Using the spin of an open shell in a 2-RDM bound: 6 electrons in 6 orbitals of the triplet [CH2]OC1=[C]O1 with its C3–C4 bond stretched to 1.60 Å

The triplet C₃H₂O₂ (SMILES [CH2]OC1=[C]O1, with its heavy atoms numbered from the left), with its C3–C4 bond stretched from 1.36 to 1.60 Å. Bond lengths in Å: C3–O5 1.31. We keep 6 electrons in 6 localized ROHF/6-31G orbitals of the triplet, and freeze the other 30. Filled in the mean field: 1 = π(C3–O5), 2 = σ(C3–C4). Half filled: 3 = p(C1), 4 = p(C4). Empty: 5 = p(C3), 6 = σ*(C3–C4).

H = Σ h_pq E_pq + ½ Σ (pq|rs)(E_pq E_rs − δ_qr E_ps), where E_pq = a_p†a_q + b_p†b_q, and a and b annihilate up and down electrons. Our bounds are for this finite model, defined by these rounded integrals, with h_pq = h_qp, (pq|rs) = (qp|rs) = (rs|pq) and all others zero. Repulsion integrals under 6 were replaced by their mean field. All energies are in millihartree.
h11 = −2444, h22 = −2641, h33 = −1329, h44 = −1938, h55 = −2000, h66 = −1908, h13 = −7, h14 = 10, h15 = −22, h26 = −63, h34 = 45, h35 = 180, h45 = −64
(11|11) = 624, (11|22) = 357, (11|33) = 192, (11|44) = 341, (11|55) = 409, (11|66) = 338, (22|22) = 651, (22|33) = 192, (22|44) = 404, (22|55) = 471, (22|66) = 560, (33|33) = 540, (33|44) = 145, (33|55) = 243, (33|66) = 171, (44|44) = 538, (44|55) = 310, (44|66) = 486, (55|55) = 520, (55|66) = 404, (66|66) = 598
(12|12) = 11, (14|14) = 47, (15|15) = 82, (24|24) = 19, (25|25) = 38, (26|26) = 143, (35|35) = 19, (45|45) = 33, (46|46) = 26, (56|56) = 21
(11|13) = 30, (11|14) = −96, (11|15) = −92, (11|26) = 23, (11|34) = −16, (11|35) = −42, (11|45) = 49, (22|13) = −9, (22|14) = 32, (22|15) = 63, (22|26) = 71, (22|34) = −7, (22|35) = −48, (33|13) = −15, (33|14) = −8, (33|15) = 19, (33|26) = 30, (33|34) = 8, (33|35) = 48, (33|45) = 19, (44|13) = 8, (44|14) = 41, (44|15) = −26, (44|26) = −93, (44|35) = −28, (44|45) = −64, (55|13) = −7, (55|14) = −10, (55|15) = 61, (55|26) = 98, (55|34) = −8, (55|35) = −42, (55|45) = 38, (66|14) = 44, (66|15) = 28, (66|26) = −38, (66|35) = −39, (66|45) = −36
(12|24) = 11, (12|25) = 18, (12|56) = 14, (13|14) = −11, (13|15) = −19, (13|26) = −8, (14|15) = 39, (14|26) = −16, (14|45) = −28, (15|26) = 45, (16|25) = 10, (16|46) = 6, (16|56) = 6, (23|25) = −8, (24|25) = 12, (24|46) = −18, (24|56) = 13, (25|56) = 26, (26|35) = −12, (26|45) = 43, (46|56) = −6

How cheaply can we narrow the window on the energy E of the lowest triplet, and how much comes from its spin alone? The variational 2-RDM (two-electron reduced density matrix) lower bound, or bootstrap, is a semidefinite program. Its unknowns are the one- and two-body moments (expectation values), and it minimizes ⟨H⟩ under conditions that the true state meets. The moments that it finds, the minimizer, need not be those of any state. They can be taken real, and averaged over spin rotations and the changes of orbitals' signs that leave H unchanged. For an open shell, averaging over rotations makes the program smaller but the bound weaker. We start with the sum rules ⟨N⟩ = 6, ⟨E_pq N⟩ = 6⟨E_pq⟩ and ⟨S²⟩ = 2, and with ⟨O†O⟩ ≥ 0 for every O that removes two electrons (the P condition), adds two (Q) or moves one (G). Our plan from the start is to take the state with Sz = S in place of the average over rotations. In the first step we compare that with some cheap conditions, and then we set a target for the gap. At each later step we try further conditions, going on to larger ones, up to a limit, if none gains much. We shortlist them by their results, and from that list keep the cheapest that meets the target, or else the cheapest that gains at least three quarters as much as the best.

For orbital 1, say, α1 = a1†a1, β1 = b1†b1, α1′ = 1 − α1, n1 = E11, m1 = 2 − n1, q1 = n1 − 1, S1 is its spin, and z1 and s1 project on zero and single occupation. A configuration lists the number of electrons in each orbital. The upper bound comes from a trial state, here the lowest triplet eigenvector, at −8456.22. Its main configurations, with their weights rounded down, are 221100 95.2%, 121110 1.1%, 201102 0.84%, 021120 0.56%, 211011 0.49%, 221010 0.43%. Numbers are computed in floating point unless they are called proved. Proved bounds are rounded outwards. Unproved energies and gains can be off by 1 in their last digit, as we round them so that they add up. Working uses the printed numbers, an expectation value given without working uses the unrounded moments, and a 0 may be a small number rounded.

Step 1. P, Q and G give −8465.89, which leaves a gap of 9.67. We show a few of the moments, rounded, in units of 10⁻⁴. We mostly pick ones that differ a lot from the trial state's, or that a test below depends on.
moment | meaning | trial state | minimizer
z2 | σ(C3–C4) empty | 99 | 154
m2n5 | holes in σ(C3–C4) times electrons in p(C3) | 148 | 428
S2·S3 | spin correlation of σ(C3–C4) and p(C1) | −1 | 41
S2·S5 | spin correlation of σ(C3–C4) and p(C3) | 14 | 51
S3·S6 | spin correlation of p(C1) and σ*(C3–C4) | 6 | 77
S5·S6 | spin correlation of p(C3) and σ*(C3–C4) | −22 | −73
E62² | a pair from σ(C3–C4) to σ*(C3–C4) | −1845 | −2062
Against the trial state, the minimizer changes the terms of H that move no electrons by +10.9. Among the others, it saves most on moving a pair from σ(C3–C4) to σ*(C3–C4) (−3.1), then an electron from σ(C3–C4) to σ*(C3–C4) (−2.9), then two electrons from π(C3–O5) and σ(C3–C4) to p(C3) and σ*(C3–C4) (−2.7).

In this step we search separately for inequalities that involve the total spin, and reserve up to two numbered tests for them, even if other kinds of test promise more. To find the other numbered tests, we scan thousands of simple inequalities at the minimizer, and pick a few that it breaks, favouring short ones with a large estimated gain.

(1) While p(C1) holds one electron, the other orbitals have spin ½ or 3/2, to make 1 in all. Then S3·S = ½(S² + S3² − (S − S3)²) is 1 or −½. So S3·S ≤ s3.
⟨S3·S⟩ = ⟨¾ s3 + S1·S3 + S2·S3 + S3·S4 + S3·S5 + S3·S6⟩ = ¾(9985) + 73 + 41 + 2438 + 42 + 77 ≈ 10160
⟨s3 − S3·S⟩ = 9985 − 10160 = −175, which is impossible. The trial state gives 0.1.

(2) W = S2·S6 − S2·S5 vanishes unless σ(C3–C4) has an unpaired electron. If only orbital 6 has one too, W ≥ −¾, and if only 5 has, W ≥ −¼. If both have, W is 0 in the quartet and ±½√3 in the doublets. So, rounding down, W ≥ −⅞ s2.
⟨⅞ s2 + S2·S6 − S2·S5⟩ = ⅞(105) + (−89) − 51 ≈ −48, which is impossible. The trial state gives 25.6. Mixing in 48/73.6 ≈ 65% of the trial state would repair it, so alone it can close at most that much of the gap.

(3) An odd number of electrons in p(C1) leaves a net spin. With Y = q3 and T = 2 S2 − S3 + 2 S6, Y + 2Tz is odd, so its square is at least 1, and averaging over rotations gives 3Y² + 4T² ≥ 3.
⟨Y²⟩ = ⟨1 − s3⟩ = 10000 − 9985 = 15
⟨T²⟩ = ⟨3 s2 + ¾ s3 + 3 s6 − 4 S2·S3 + 8 S2·S6 − 4 S3·S6⟩ = 3(105) + ¾(9985) + 3(159) − 4(41) + 8(−89) − 4(77) ≈ 7097
⟨3Y² + 4T² − 3⟩ = 3(15) + 4(7097) − 30000 = −1567, which is impossible. The trial state gives 687.

Erdahl's T1 condition is ⟨O†O + OO†⟩ ≥ 0 for any sum O of products of three annihilators. The three-body terms cancel. T2 is like T1, but for products of a creator followed by two annihilators. Three sets in braces give the orbitals for each of O's three factors. We can ask that a few orbitals have a positive reduced density matrix, with only the electron numbers and spins that the other orbitals can complete. Its higher moments are new unknowns, shared with any other condition on those orbitals.
A condition's cost is its number of Lagrange multipliers: one for an equation or inequality, and r(r + 1)/2 for each spin block with r rows, which makes 2034 for P, Q and G. Its least eigenvalue is that of its matrix at the current minimizer, in the moments' units, with a row for each distinct product of operators. Its gain is the rise in the bound when we add it and solve again. A density matrix has a row for each allowed state. Higher moments are chosen to make the least eigenvalue as large as possible, even where kept conditions share them.
Instead of averaging over rotations, we can take the member |ψ⟩ of the multiplet with Sz = S. Its up and down moments are then separate unknowns, the sum rules say that N↑ − 4, N↓ − 2 and S₊ = Σ a_p†b_p annihilate it, and each block has one change in Sz instead of one spin.
To search for good orbitals for a type of condition, we estimate the gains of many choices, solve with up to three of the most promising, and list the best. Other candidates may just take the orbitals of a numbered test. In all we solve with 15 conditions, and list 10.
condition | cost | least eigenvalue | gain
(1) alone | 1 | – | 0.59
(2) alone | 1 | – | 0.28
(1) for every choice of orbitals | 6 | – | 0.59
(3) for every choice of orbitals | 60 | – | 0.13
density matrix of {2,3,6} | 103 | −8.3 | 0.31
density matrix of {1,4,5} | 103 | −5.6 | 1.73
(2) for every choice of orbitals | 120 | – | 0.31
T1 on {1,2,4}{2,5,6}{1,3,4,5,6} | 1602 | −94 | 6.10
T2 on {1,2,5,6}†{1,4,6}{2,4,6} | 1896 | −73 | 3.16
P, Q and G for Sz = S | 5772 | – | 6.51
Taking Sz = S gains most in this table, but we put a low cap on the others' cost. Adding all of T1 instead would gain 7.25 at a cost of 2695. As planned, we take Sz = S from now on, and the gap falls to 3.16. We set a target of 0.7.

Step 2.
moment | meaning | trial state | minimizer
m2n6 | holes in σ(C3–C4) times electrons in σ*(C3–C4) | 473 | 594
n5n6 | electrons in p(C3) times electrons in σ*(C3–C4) | 107 | 235
α1 − β1 | spin density of π(C3–O5) | 154 | 180
α4 − β4 | spin density of p(C4) | 9719 | 9671
E62² | a pair from σ(C3–C4) to σ*(C3–C4) | −1845 | −2023

(4) This tests the amplitude for moving two electrons from σ(C3–C4) to π(C3–O5) and p(C3) with the T1 operators u = a2b2a6, v = a2a6b6 and w = b1a5a6, writing (u,v) for ⟨u†v + vu†⟩.
(u,u) = ⟨α2β2α6 + α2′β2′α6′⟩ = ⟨α6 + α2′β2′ − α2′α6 − β2′α6⟩ = 196 + 128 − 179 − 142 = 3
(v,v) = ⟨α2α6β6 + α2′α6′β6′⟩ = ⟨α2′ − α2′α6 − α2′β6 + α6β6⟩ = 180 − 179 − 115 + 113 = −1, which is already impossible
(w,w) = ⟨β1α5α6 + β1′α5′α6′⟩ = ⟨β1′ − β1′α5 − β1′α6 + α5α6⟩ = 284 − 183 − 60 + 70 = 111
(u,v) = ⟨b6†b2α2′ − b6†b2α6⟩ = 51 − 52 = −1
(u,w) = ⟨−a5†b1†b2a2⟩ = −45
(v,w) = ⟨a2†b6†b1a5⟩ = −17
For O = 3u + 2v + w, (O,O) = 9(3) + 4(−1) + 111 + 12(−1) + 6(−45) + 4(−17) = −216, which is impossible. The trial state gives 52. So alone it can close at most 216/268 ≈ 81% of the gap.

(5) X = β1′ + α6 − α2′ − β4 takes integer values, so X(X − 1) ≥ 0.
⟨½X(X − 1)⟩ = ⟨α2′ + β4 − β1′α2′ − β1′β4 + β1′α6 + α2′β4 − α2′α6 − β4α6⟩ = 180 + 131 − 59 − 129 + 60 + 11 − 179 − 29 = −14, which is impossible. The trial state gives 12.7. So alone it can close at most 14/26.7 ≈ 52% of the gap.

Braces limit O to some orbitals. Spin-resolved P, Q and G count only the part of O|ψ⟩ whose spin equals its Sz = M ≥ 0. With O′ = [S₊, O] and O″ = [S₊, O′], its squared norm is ⟨O†O⟩ − ⟨O′†O′⟩/(2M + 2) + ⟨O″†O″⟩/(2(2M + 2)(2M + 3)).
We solve with 13 conditions, and list 9.
condition | cost | least eigenvalue | gain
(5) alone | 1 | – | 0.05
(4) alone | 1 | – | 0.18
density matrix of {2,5,6} | 205 | – | 0.75
T1 on {1,2,5,6} | 620 | −30 | 1.34
spin-resolved Q | 906 | −2.7 | 0.02
spin-resolved P | 906 | −7.2 | 0.07
T2 on {1,2,4,5,6}†{6}{2,5,6} | 1370 | −29 | 0.70
T2 on {1,2,6} | 1422 | −25 | 0.31
spin-resolved G | 3960 | −11 | 0.16
We keep T1 on {1,2,5,6}, and the gap falls to 1.82.

Step 3.
moment | meaning | trial state | minimizer
m2n6 | holes in σ(C3–C4) times electrons in σ*(C3–C4) | 473 | 539
n5n6 | electrons in p(C3) times electrons in σ*(C3–C4) | 107 | 187
α1 − β1 | spin density of π(C3–O5) | 154 | 178
α4 − β4 | spin density of p(C4) | 9719 | 9678
E62² | a pair from σ(C3–C4) to σ*(C3–C4) | −1845 | −1947

(6) This tests the amplitude for moving an electron from σ(C3–C4) to σ*(C3–C4) with the T1 operators u = b2a4b6, v = b1a4b4 and w = b4a6b6.
(u,u) = ⟨β2α4β6 + β2′α4′β6′⟩ = ⟨β2′ − β2′α4 − β2′β6 + α4β6⟩ = 175 − 107 − 146 + 90 = 12
(v,v) = ⟨β1α4β4 + β1′α4′β4′⟩ = ⟨β1′ − β1′α4 − β1′β4 + α4β4⟩ = 276 − 185 − 121 + 37 = 7
(w,w) = ⟨β4α6β6 + β4′α6′β6′⟩ = ⟨1 − β4 − α6 − β6 + β4α6 + β4β6 + α6β6⟩ = 10000 − 128 − 188 − 149 + 22 + 12 + 104 = 9673
(u,v) = ⟨b2†b6†b4b1⟩ = 0
(u,w) = ⟨a6†b4†b2a4⟩ = 390
(v,w) = ⟨−a6†b6†b1a4⟩ = 163
For O = 20u + 11v − w, (O,O) = 400(12) + 121(7) + 9673 + 440(0) − 40(390) − 22(163) = −3866, which is impossible. The trial state gives 1439.

We solve with 19 conditions, and list 12. From a long list like this one we also drop some at random, but never the best of all.
condition | cost | least eigenvalue | gain
(6) with any coefficients | 6 | −8.4 | 0.04
T1 on {4}{4,6}{1,2,6} | 116 | −8.5 | 0.05
T2 on {2,6}†{4}{2,6} | 176 | −7.2 | 0.03
density matrix of {2,5,6} | 205 | – | 0.11
density matrix of {2,4,6} | 205 | – | 0.15
T1 on {2,4,5,6} | 620 | −15 | 0.20
density matrices of {1,2,6}, {1,3,4}, {2,4,6} and {3,4,5} | 820 | – | 0.29
spin-resolved Q | 906 | −1.2 | 0.01
spin-resolved P | 906 | −6.4 | 0.03
T2 on {2,4,6} | 1422 | −12 | 0.05
T1 on {1,2,4,5,6} | 2660 | −31 | 1.00
spin-resolved G | 3960 | −5.0 | 0.09
We keep T1 on {1,2,4,5,6}, and the gap falls to 0.82.

Step 4.
moment | meaning | trial state | minimizer
q4 | excess electrons in p(C4) | −56 | −74
α4 − β4 | spin density of p(C4) | 9719 | 9690
α5 − β5 | spin density of p(C3) | 116 | 137
E62 | an electron from σ(C3–C4) to σ*(C3–C4) | −467 | −474
E31E51 | electrons from π(C3–O5) to p(C1) and from π(C3–O5) to p(C3) | 204 | 224
Against the trial state, the minimizer changes the terms of H that move no electrons by +2.19. Among the others, it saves most on moving an electron from σ(C3–C4) to σ*(C3–C4) (−0.80), then two electrons from σ(C3–C4) and p(C4) to p(C3) and σ*(C3–C4) (−0.60), then a pair from σ(C3–C4) to σ*(C3–C4) (−0.54).

(7) This tests the amplitude for moving an electron from π(C3–O5) to p(C3) with the T1 operators u = a3b3b5, v = a1b1b3, w = a1b3b5 and x = b1b3a5.
(u,u) = ⟨α3β3β5 + α3′β3′β5′⟩ = ⟨1 − α3 − β3 − β5 + α3β3 + α3β5 + β3β5⟩ = 10000 − 9994 − 14 − 151 + 10 + 150 + 0 = 1
(v,v) = ⟨α1β1β3 + α1′β1′β3′⟩ = ⟨β3 + α1′β1′ − α1′β3 − β1′β3⟩ = 14 + 79 − 6 − 13 = 74
(w,w) = ⟨α1β3β5 + α1′β3′β5′⟩ = ⟨α1′ − α1′β3 − α1′β5 + β3β5⟩ = 94 − 6 − 63 + 0 = 25
(x,x) = ⟨β1β3α5 + β1′β3′α5′⟩ = ⟨β1′ − β1′β3 − β1′α5 + β3α5⟩ = 258 − 13 − 154 + 9 = 100
(u,v) = ⟨−a3†b5†b1a1⟩ = −4
(u,w) = ⟨−a3†a1 + a3†a1β3 + a3†a1β5⟩ = −8 + 1 + (−2) = −9
(u,x) = ⟨−a3†b5†b1a5⟩ = 2
(v,w) = ⟨b5†b1α1′ − b5†b1β3⟩ = 0 − 0 = 0
(v,x) = ⟨−a5†a1β1′ + a5†a1β3⟩ = −(−83) + (−3) = 80
(w,x) = ⟨−a1†b5†b1a5⟩ = −12
For O = 12u + 3v + 3w − 2x, (O,O) = 144(1) + 9(74) + 9(25) + 4(100) + 72(−4) + 72(−9) − 48(2) + 18(0) − 12(80) − 12(−12) = −413, which is impossible. The trial state gives 96. So alone it can close at most 413/509 ≈ 81% of the gap.

We solve with 14 conditions, and list 11.
condition | cost | least eigenvalue | gain
(7) alone | 1 | – | 0.02
T1 on {1,3,5} | 92 | −2.7 | 0.04
T2 on {1,2} | 116 | 15 | 0.00
density matrix of {1,3,5} | 205 | – | 0.05
density matrices of {1,2,6}, {1,3,4}, {2,4,6} and {3,4,5} | 820 | – | 0.08
spin-resolved Q | 906 | −0.18 | 0.01
spin-resolved P | 906 | −0.25 | 0.01
T1 on {1,2,3,4,5} | 2660 | −4.2 | 0.09
spin-resolved G | 3960 | −1.7 | 0.03
T2 on {2,3,5,6}†{2,3,4,6}{2,3,4,6} | 8432 | −0.89 | 0.01
all of T1 | 8610 | −6.1 | 0.34
We keep all of T1, and the gap falls to 0.48.

T2′ extends T2 by letting each of its two squares add its own single annihilators, on any of the same orbitals, to O.
That meets the target. All three spin-resolved conditions, in place of our additions, would leave 2.94. Leaving out each addition in turn would lose 0.00, 0.00 and 0.34. So T1 on {1,2,4,5,6}, the costliest that the target can spare, could now be dropped, which would save 2660 and leave a gap of 0.48. For comparison, P, Q and G for Sz = S would leave 0.05 with all of T2′ at a cost of 109632.

For the conditions that we kept, the Lagrange multipliers write H as a constant plus terms with nonnegative expectation values (a sum-of-squares certificate, too long to print). Rounding them and the trial state, checking in exact arithmetic and rounding the result outwards proves −8456.71 ≤ E ≤ −8456.22.
Evaluating the certificate in the trial state shows where the remaining gap is, rounded so as to add up: 0.04 in P, 0.01 in Q, 0.33 in G and 0.10 in all of T1. The other conditions have under 0.01 each.